Building the Kantorovich potential of five atoms on 11 sites of a face-centred cubic lattice

A finite lattice model has five atoms, at most one per site. With coordinates in units of 1/√2, the sites are A (2,1,0), B (3,2,0), C (0,0,1), D (2,0,1), E (2,2,1), F (4,2,1), G (1,0,2), H (2,1,2), J (1,2,2), K (3,2,2), L (2,3,2). The soft-core pair energy 100/(1 + r⁶/8) is rounded to w = 89, 50, 23, 11, 6, 4, 2, 1 at squared distances r² = 1, 2, 3, 4, 5, 6, 7, 10. The mean occupations are ρ = A 0.3, B 0.35, C 0.2, D 0.25, E 0.65, F 0.35, G 0.25, H 0.45, J 0.65, K 0.6, L 0.95. A plan is a mixture of configurations (lists of occupied sites) with these means, and V is the least mean repulsion of any plan. No quantum state with these occupations has less.

The pair energies are
   B  C  D  E  F  G  H  J  K  L
A 89 23 89 89 23 23 50 23 23 11
B     2 23 89 89  4 23 11 50 23
C       50 11  1 89 23 23  2  2
D          50 11 89 89 23 23  6
E             50 23 89 89 89 89
F                 2 23  6 89 23
G                   89 50 11  6
H                      89 89 50
J                         50 89
K                            89

Given any potential u on the sites, call a configuration's repulsion minus its sum of u its net energy. If c is the lowest of the 462 net energies, averaging gives V ≥ c + Σ u_i ρ_i. Start from the Hartree potential Σ_{j≠i} w_ij ρ_j, rounded: u = A 191, B 192, C 78, D 178, E 332, F 164, G 149, H 297, J 248, K 279, L 214. The lowest is BEGJK, with c = 466 − 192 − 332 − 149 − 248 − 279 = −734, so V ≥ −734 + 1160.6 = 426.6.

If every lowest configuration has at most k atoms in a set S, but ρ(S) > k, raising u on S by δ gains δ(ρ(S) − k), until a fuller configuration ties. Each step scans many sets for an S with a large gain. It lists the configurations that are lowest, then one that ties with them soonest and its present net energy.
1. S = EHJKL has ρ = 3.3 but gets 3 from BEGJK. BEHJK has 4 there, at 668 − 192 − 332 − 297 − 248 − 279 = −680, so δ = 54. Now u = (191, 192, 78, 178, 386, 164, 149, 351, 302, 333, 268), c = −896, V ≥ 442.8.
2. S = L has ρ = 0.95 but gets none from BEGJK, BEHJK, CEHJK. AFHJL has 1 there, at 387 − 191 − 164 − 351 − 302 − 268 = −889, so δ = 7. Now u = (191, 192, 78, 178, 386, 164, 149, 351, 302, 333, 275), c = −896, V ≥ 449.45.
3. S = EJL has ρ = 2.25 but gets 2 from AFHJL, BEGJK, BEHJK, CEHJK. EFHJL has 3 there, at 597 − 386 − 164 − 351 − 302 − 275 = −881, so δ = 15. Now u = (191, 192, 78, 178, 401, 164, 149, 351, 317, 333, 290), c = −926, V ≥ 453.2.
4. S = ABEL has ρ = 2.25 but gets at most 2 from AFHJL, BEGJK, BEHJK, CEHJK, EFHJL. AEGKL has 3 there, at 453 − 191 − 401 − 149 − 333 − 290 = −911, so δ = 15. Now u = (206, 207, 78, 178, 416, 164, 149, 351, 317, 333, 305), c = −956, V ≥ 456.95.
5. S = CJKL has ρ = 2.4 but gets 2 from AEGKL, AFHJL, BCEHL, BEGJK, BEHJK, EFHJL. BDJKL has 3 there, at 387 − 207 − 178 − 317 − 333 − 305 = −953, so δ = 3. Now u = (206, 207, 81, 178, 416, 164, 149, 351, 320, 336, 308), c = −962, V ≥ 458.15.
6. S = CGJL has ρ = 2.05 but gets at most 2 from AEGKL, AFHJL, BCEHL, BDJKL, BEGJK, BEHJK, EFHJL. AGJKL has 3 there, at 375 − 206 − 149 − 320 − 336 − 308 = −944, so δ = 18. Now u = (206, 207, 99, 178, 416, 164, 167, 351, 338, 336, 326), c = −998, V ≥ 459.05.
7. S = ABCEFJKL has ρ = 4.05 but gets 4 from AEGKL, AFHJL, AGJKL, BCEHL, BDJKL, BEGJK, EFHJL, EGJKL. CEJKL has 5 there, at 533 − 99 − 416 − 338 − 336 − 326 = −982, so δ = 16. Now u = (222, 223, 115, 178, 432, 180, 167, 351, 354, 352, 342), c = −1062, V ≥ 459.85.
8. S = CDFGHK has ρ = 2.1 but gets 2 from AEGKL, AFHJL, AGJKL, BCEHL, BDJKL, BEGJK, CEJKL, EFHJL, EGJKL. CEFHL has 3 there, at 361 − 115 − 432 − 180 − 351 − 342 = −1059, so δ = 3. Now u = (222, 223, 118, 181, 432, 183, 170, 354, 354, 355, 342), c = −1068, V ≥ 460.15.

The lowest configurations can now be mixed into ρ, and such a plan attains the bound:
probability | configuration | repulsion | sum of u
0.25 | BDJKL | 23 + 11 + 50 + 23 + 23 + 23 + 6 + 50 + 89 + 89 = 387 | 1455
0.2 | AEGKL | 89 + 23 + 23 + 11 + 23 + 89 + 89 + 11 + 6 + 89 = 453 | 1521
0.2 | EFHJL | 50 + 89 + 89 + 89 + 23 + 6 + 23 + 89 + 50 + 89 = 597 | 1665
0.1 | AFHJL | 23 + 50 + 23 + 11 + 23 + 6 + 23 + 89 + 50 + 89 = 387 | 1455
0.05 | BCEHL | 2 + 89 + 23 + 23 + 11 + 23 + 2 + 89 + 89 + 50 = 401 | 1469
0.05 | BEGJK | 89 + 4 + 11 + 50 + 23 + 89 + 89 + 50 + 11 + 50 = 466 | 1534
0.05 | CEFHL | 11 + 1 + 23 + 2 + 50 + 89 + 89 + 23 + 23 + 50 = 361 | 1429
0.05 | CEHKL | 11 + 23 + 2 + 2 + 89 + 89 + 89 + 89 + 50 + 89 = 533 | 1601
0.05 | CEJKL | 11 + 23 + 2 + 2 + 89 + 89 + 89 + 50 + 89 + 89 = 533 | 1601
Hence V = 0.25·387 + 0.2·453 + 0.2·597 + 0.1·387 + 0.05·401 + 0.05·466 + 0.05·361 + 0.05·533 + 0.05·533 = 460.15, which is 120.34 below the mean field, Σ_{i<j} w_ij ρ_i ρ_j ≈ 580.49. Relative to that 120.34, the gap was 28% initially, 8.9% after step 2, 2.7% after step 4, 0.91% after step 6 and 0.25% after step 7.

Since c doesn't depend on ρ, the same u is a tangent bound for every other density:
charge moved | tangent bound | exact | an optimal plan
0.1 from L to K | 460.15 + 0.1·13 = 461.45 | 463.85 | 0.2 AEGKL + 0.2 BDJKL + 0.15 EFHJL + 0.1 AFHJL + 0.1 CEHKL + 0.05 BCEJK + 0.05 BEGJK + 0.05 BHJKL + 0.05 CEFHL + 0.05 DEFJK
0.15 from A to B | 460.15 + 0.15·1 = 460.3 | 461.85 | 0.25 BDJKL + 0.25 EFHJL + 0.15 AEGKL + 0.1 CEFHL + 0.05 BCEHL + 0.05 BCEJK + 0.05 BEGKL + 0.05 BGJKL + 0.05 BHJKL
0.25 from J to E | 460.15 + 0.25·78 = 479.65 | 488.15 | 0.15 AEGKL + 0.15 CEFHL + 0.1 AEFHL + 0.1 BDJKL + 0.1 BEGKL + 0.1 DEJKL + 0.1 EFHJL + 0.05 AEJKL + 0.05 BCEHL + 0.05 BDEJK + 0.05 BEHKL
0.3 from A to J | 460.15 + 0.3·132 = 499.75 | 501.15 | 0.3 EFHJL + 0.25 BDJKL + 0.2 EGJKL + 0.05 BCHJL + 0.05 BGJKL + 0.05 CEFHL + 0.05 CEHJK + 0.05 CEJKL